A particle in a dodecomino

· A B · ·
· C D E F
· G H I J
K L · · ·

A to L are unit squares. Bound the lowest eigenvalue λ of the continuum −∇² in the lettered region, with ψ = 0 on its walls. Which shared edges matter most to the lower bound?

Bounds are rounded outwards (lower ones down, upper ones up). Gaps and losses come from the printed bounds.

Enlarging the region lowers λ, so the enclosing 5×4 box gives λ ≥ π²(1/25 + 1/16) ≥ 1.011. Rounding it into a disc of the same area 12 also lowers it (Faber–Krahn), so λ ≥ 2.4048²π/12 ≥ 1.514. Along a wall-to-wall chord of length ℓ, the kinetic energy is at least π²/ℓ² per unit probability. Summed over the axis-parallel chords through a point, 1/ℓ² is 1/16 + 1/16 = 1/8 in C and G; 1/16 + 1/9 = 25/144 in D and H; 1/16 + 1/4 = 5/16 in A, E, F, I, J and L; 1/9 + 1/4 = 13/36 in B; 1/4 + 1 = 5/4 in K. So λ ≥ π²/8 ≥ 1.233.

The inscribed 4×2 rectangle CDEFGHIJ gives λ ≤ 5π²/16 ≤ 3.085. A better trial state mixes the normalized ground states of two rectangles, each extended by zero: u₁ on CDEFGHIJ (4×2, level 3.085) and u₂ on ABCDGH (2×3, level 3.565). Where they overlap, (∫uᵢuⱼ, ∫∇uᵢ·∇uⱼ) is (0.486, 0.834) for u₁u₂. These are rounded to the safe side, and ψ = 5u₁ + 3u₂ has ∫ψ² ≥ 48.58 and ∫|∇ψ|² ≤ 134.23, so λ ≤ 2.764.

Hersch's method gives each shared edge its own number p, and adds p∫ψ² over that edge to the energy on one side and −p∫ψ² on the other, which changes nothing in total. Each square then separates into intervals with these Robin coefficients at their ends (∞ at walls), and λ is at least the lowest square's level. The table gives each interval's two coefficients and its ground state, with rounded constants and coordinates measured within the square, and adds up the exact levels, each rounded down.

square | x ends: ground state | y ends: ground state | level ≥
A | (∞, −0.45): sin(1.22x) | (−0.68, ∞): sin(0.949(1−y)) | 1.479 + 0.900 = 2.379
B | (0.45, ∞): sin(1.81(1−x)) | (−1.29, ∞): sinh(0.960(1−y)) | 3.290 − 0.923 = 2.367
C | (∞, −0.48): sin(1.19x) | (0.39, 0.68): cos(0.983y − 0.38) | 1.407 + 0.966 = 2.373
D | (0.48, 0.77): cos(1.06x − 0.43) | (0.3, 1.29): cos(1.12y − 0.26) | 1.115 + 1.251 = 2.366
E | (−0.77, 1): sinh(0.709(1−x) + 0.89) | (0.22, ∞): sin(1.70(1−y)) | −0.503 + 2.888 = 2.385
F | (−1, ∞): (1−x) | (−0.04, ∞): sin(1.54(1−y)) | 2.386
G | (∞, −0.29): sin(1.36x) | (1.96, −0.39): sin(0.723y + 0.35) | 1.851 + 0.522 = 2.373
H | (0.29, 0.29): cos(0.744x − 0.37) | (∞, −0.3): sin(1.35y) | 0.553 + 1.829 = 2.382
I | (−0.29, 1.05): sin(0.601(1−x) + 0.52) | (∞, −0.22): sin(1.42y) | 0.361 + 2.007 = 2.368
J | (−1.05, ∞): sinh(0.389(1−x)) | (∞, 0.04): sin(1.60y) | −0.152 + 2.546 = 2.394
K | (∞, −2.76): sinh(2.74x) | (∞, ∞): sin(πy) | −7.491 + 9.869 = 2.378
L | (2.76, ∞): sin(2.42(1−x)) | (∞, −1.96): sinh(1.87y) | 5.863 − 3.493 = 2.370

Hence λ ≥ 2.366, set by D. Subdividing tightens this. Each row below uses the optimal p on its grid for the lower bound, and Rayleigh–Ritz with piecewise biquadratic functions for the upper one. Graded parts grow as 1:3:5:… from both ends.

parts per side | numbers p | functions | lower | upper | gap/upper | time
1 | 15 | 31 | 2.374 | 2.539 | 6.5% | 8 ms
2 equal | 78 | 157 | 2.437 | 2.517 | 3.2% | 20 ms
4 equal | 348 | 697 | 2.473 | 2.511 | 1.5% | 40 ms
8 equal | 1464 | 2929 | 2.491 | 2.508 | 0.68% | 0.1 s
8 graded | 1464 | 2929 | 2.4978 | 2.5063 | 0.34% | 0.1 s
16 graded | 6000 | 12001 | 2.5036 | 2.5061 | 0.10% | 0.6 s

The certificate's 2.366 closes 86% of the gap between Faber–Krahn's 1.514 and the upper bound 2.5061.

The undivided squares give 2.374 with optimal p. Here one edge at a time is held at p = 0, a plain Neumann cut, and the others are re-optimized.

edge | size of its best p | λ ≥ | loss
B–D | 1.29 | 2.052 | 0.322
D–E | 0.78 | 2.162 | 0.212
C–D | 0.48 | 2.270 | 0.104
G–L | 1.96 | 2.293 | 0.081
I–J | 1.06 | 2.316 | 0.058
D–H | 0.30 | 2.318 | 0.056
A–C | 0.68 | 2.325 | 0.049
E–F | 1.00 | 2.326 | 0.048
K–L | 2.76 | 2.351 | 0.023
C–G | 0.39 | 2.351 | 0.023
A–B | 0.45 | 2.355 | 0.019
G–H | 0.29 | 2.356 | 0.018
H–I | 0.29 | 2.358 | 0.016
E–I | 0.22 | 2.358 | 0.016

No other edge costs more than the last row. The largest p, 2.76 at K–L, isn't the most needed: its two squares hold 0.1% of the best trial state, and those of B–D hold 36%.